Positive operators on three qubits: is AB + BA ≥ 0?

X, Y, Z are Pauli matrices, and a string is a product of them. Show that A and B are nonnegative, and decide whether AB + BA ≥ 0, as it would be for numbers.
  (a) A = 8 − 2X₁Z₂ + 3Z₁Z₂ + 4Z₃; B = 6 − Z₂ − 4X₃ − Z₃
  (b) A = 9 − X₁Z₂ + 4Z₁Z₂ + 4Z₃; B = 4 + Z₂ − 2X₃ − Z₃
  (c) A = 6 + 4X₁Z₂ − 3Z₁Z₂ + Z₃; B = 8 + 4Z₂ + 2X₃ + 2Z₃
  (d) A = 8 + 3X₁Z₂ − Z₁Z₂ − 4Z₃; B = 9 + 3Z₂ − 4X₃ + Z₃

Bounds are rounded outwards (lower ones down, upper ones up).

(a) A sum Σ aP of mutually anticommuting strings squares to Σ a², so it is at least −√(Σ a²). Splitting the terms into such groups,
  −2X₁Z₂ + 3Z₁Z₂ ≥ −√(4 + 9) = −√13
  4Z₃ ≥ −4
and A ≥ 4 − √13 ≥ 0.39. Likewise
  −4X₃ − Z₃ ≥ −√(16 + 1) = −√17
  −Z₂ ≥ −1
and B ≥ 5 − √17 ≥ 0.87. If A and B commuted, that would settle it. But AB − BA = −32iY₃.

Anticommuting pairs drop out of the symmetric product: AB + BA = 88 + 4X₁ + 16X₁Z₂X₃ + 4X₁Z₂Z₃ − 24X₁Z₂ − 6Z₁ − 24Z₁Z₂X₃ − 6Z₁Z₂Z₃ + 36Z₁Z₂ − 8Z₂Z₃ + 32Z₃ − 16Z₂ − 64X₃. The question is whether M = AB + BA = 88 + 2H is nonnegative, where H = 2X₁ + 8X₁Z₂X₃ + 2X₁Z₂Z₃ − 12X₁Z₂ − 3Z₁ − 12Z₁Z₂X₃ − 3Z₁Z₂Z₃ + 18Z₁Z₂ − 4Z₂Z₃ + 16Z₃ − 8Z₂ − 32X₃.

Take the state (unnormalized, with Z = 1 on ↑):
  |↑↑↑⟩ + 2|↑↑↓⟩ + 3|↓↑↑⟩ + 7|↓↑↓⟩ on sites 1, 2 and 3, with ⟨X₁⟩ = ⟨X₁Z₂⟩ = 34/63, ⟨Z₁⟩ = ⟨Z₁Z₂⟩ = −53/63, ⟨Z₂⟩ = 1, ⟨X₃⟩ = 46/63, ⟨Z₃⟩ = ⟨Z₂Z₃⟩ = −43/63, ⟨X₁Z₂X₃⟩ = 26/63, ⟨X₁Z₂Z₃⟩ = −22/63, ⟨Z₁Z₂X₃⟩ = −38/63, ⟨Z₁Z₂Z₃⟩ = 37/63
This gives ⟨H⟩ = 2·(34/63) + 8·(26/63) + 2·(−22/63) − 12·(34/63) − 3·(−53/63) − 12·(−38/63) − 3·(37/63) + 18·(−53/63) − 4·(−43/63) + 16·(−43/63) − 8 − 32·(46/63) = −3118/63 ≤ −49.4920. Then ⟨M⟩ = 88 + 2·(−3118/63) = −692/63 ≤ −10.9841, so the inequality is false. M's least eigenvalue (uncertified) is about −11.067.

(b) Grouping the terms,
  −X₁Z₂ + 4Z₁Z₂ ≥ −√(1 + 16) = −√17
  4Z₃ ≥ −4
and A ≥ 5 − √17 ≥ 0.87. Likewise
  −2X₃ − Z₃ ≥ −√(4 + 1) = −√5
  Z₂ ≥ −1
and B ≥ 3 − √5 ≥ 0.76. But AB − BA = −16iY₃.

Now AB + BA = 64 − 2X₁ + 4X₁Z₂X₃ + 2X₁Z₂Z₃ − 8X₁Z₂ + 8Z₁ − 16Z₁Z₂X₃ − 8Z₁Z₂Z₃ + 32Z₁Z₂ + 8Z₂Z₃ + 14Z₃ + 18Z₂ − 36X₃. The question is whether M = AB + BA = 64 + 2H is nonnegative, where H = −X₁ + 2X₁Z₂X₃ + X₁Z₂Z₃ − 4X₁Z₂ + 4Z₁ − 8Z₁Z₂X₃ − 4Z₁Z₂Z₃ + 16Z₁Z₂ + 4Z₂Z₃ + 7Z₃ + 9Z₂ − 18X₃.

Take these blocks side by side:
  6|↑↓⟩ − |↓↓⟩ on sites 1 and 2, with ⟨X₁⟩ = −12/37, ⟨Z₁⟩ = 35/37, ⟨Z₂⟩ = −1, ⟨X₁Z₂⟩ = 12/37, ⟨Z₁Z₂⟩ = −35/37
  |↑⟩ + 2|↓⟩ on site 3, with ⟨X₃⟩ = 4/5, ⟨Z₃⟩ = −3/5
A term's mean is the product of its parts' means in the blocks. This gives ⟨H⟩ = 12/37 + 2·(12/37)·(4/5) + (12/37)·(−3/5) − 4·(12/37) + 4·(35/37) − 8·(−35/37)·(4/5) − 4·(−35/37)·(−3/5) + 16·(−35/37) + 4·(−1)·(−3/5) + 7·(−3/5) + 9·(−1) − 18·(4/5) = −6182/185 ≤ −33.4162. Then ⟨M⟩ = 64 + 2·(−6182/185) = −524/185 ≤ −2.8324, so the inequality is false. M's least eigenvalue is about −2.894.

(c) Grouping the terms,
  4X₁Z₂ − 3Z₁Z₂ ≥ −√(16 + 9) = −5
  Z₃ ≥ −1
and A ≥ 0. Likewise
  2X₃ + 2Z₃ ≥ −√(4 + 4) = −2√2
  4Z₂ ≥ −4
and B ≥ 4 − 2√2 ≥ 1.17. But AB − BA = 4iY₃.

Now AB + BA = 100 + 32X₁ + 16X₁Z₂X₃ + 16X₁Z₂Z₃ + 64X₁Z₂ − 24Z₁ − 12Z₁Z₂X₃ − 12Z₁Z₂Z₃ − 48Z₁Z₂ + 8Z₂Z₃ + 40Z₃ + 48Z₂ + 24X₃. The question is whether M = AB + BA = 100 + 4H is nonnegative, where H = 8X₁ + 4X₁Z₂X₃ + 4X₁Z₂Z₃ + 16X₁Z₂ − 6Z₁ − 3Z₁Z₂X₃ − 3Z₁Z₂Z₃ − 12Z₁Z₂ + 2Z₂Z₃ + 10Z₃ + 12Z₂ + 6X₃.

Take these blocks side by side:
  |↑↓⟩ + 2|↓↓⟩ on sites 1 and 2, with ⟨X₁⟩ = 4/5, ⟨Z₁⟩ = −3/5, ⟨Z₂⟩ = −1, ⟨X₁Z₂⟩ = −4/5, ⟨Z₁Z₂⟩ = 3/5
  |↑⟩ − 5|↓⟩ on site 3, with ⟨X₃⟩ = −5/13, ⟨Z₃⟩ = −12/13
This gives ⟨H⟩ = 8·(4/5) + 4·(−4/5)·(−5/13) + 4·(−4/5)·(−12/13) + 16·(−4/5) − 6·(−3/5) − 3·(3/5)·(−5/13) − 3·(3/5)·(−12/13) − 12·(3/5) + 2·(−1)·(−12/13) + 10·(−12/13) + 12·(−1) + 6·(−5/13) = −327/13 ≤ −25.1538. Then ⟨M⟩ = 100 + 4·(−327/13) = −8/13 ≤ −0.6153, so the inequality is false. M's least eigenvalue is about −0.649.

(d) Grouping the terms,
  3X₁Z₂ − Z₁Z₂ ≥ −√(9 + 1) = −√10
  −4Z₃ ≥ −4
and A ≥ 4 − √10 ≥ 0.83. Likewise
  −4X₃ + Z₃ ≥ −√(16 + 1) = −√17
  3Z₂ ≥ −3
and B ≥ 6 − √17 ≥ 1.87. But AB − BA = 32iY₃.

Now AB + BA = 136 + 18X₁ − 24X₁Z₂X₃ + 6X₁Z₂Z₃ + 54X₁Z₂ − 6Z₁ + 8Z₁Z₂X₃ − 2Z₁Z₂Z₃ − 18Z₁Z₂ − 24Z₂Z₃ − 56Z₃ + 48Z₂ − 64X₃. The question is whether M = AB + BA = 136 + 2H is nonnegative, where H = 9X₁ − 12X₁Z₂X₃ + 3X₁Z₂Z₃ + 27X₁Z₂ − 3Z₁ + 4Z₁Z₂X₃ − Z₁Z₂Z₃ − 9Z₁Z₂ − 12Z₂Z₃ − 28Z₃ + 24Z₂ − 32X₃.

Take the state:
  5|↑↓↑⟩ + 2|↑↓↓⟩ + 7|↓↓↑⟩ + 3|↓↓↓⟩ on sites 1, 2 and 3, with ⟨X₁⟩ = 82/87, ⟨Z₁⟩ = −1/3, ⟨Z₂⟩ = −1, ⟨X₃⟩ = 62/87, ⟨Z₃⟩ = 61/87, ⟨X₁Z₂⟩ = −82/87, ⟨Z₁Z₂⟩ = 1/3, ⟨Z₂Z₃⟩ = −61/87, ⟨X₁Z₂X₃⟩ = ⟨X₁Z₂Z₃⟩ = −2/3, ⟨Z₁Z₂X₃⟩ = 22/87, ⟨Z₁Z₂Z₃⟩ = 19/87
This gives ⟨H⟩ = 9·(82/87) − 12·(−2/3) + 3·(−2/3) + 27·(−82/87) − 3·(−1/3) + 4·(22/87) − 19/87 − 9·(1/3) − 12·(−61/87) − 28·(61/87) + 24·(−1) − 32·(62/87) = −6107/87 ≤ −70.1954. Then ⟨M⟩ = 136 + 2·(−6107/87) = −382/87 ≤ −4.3908, so the inequality is false. M's least eigenvalue is about −4.414.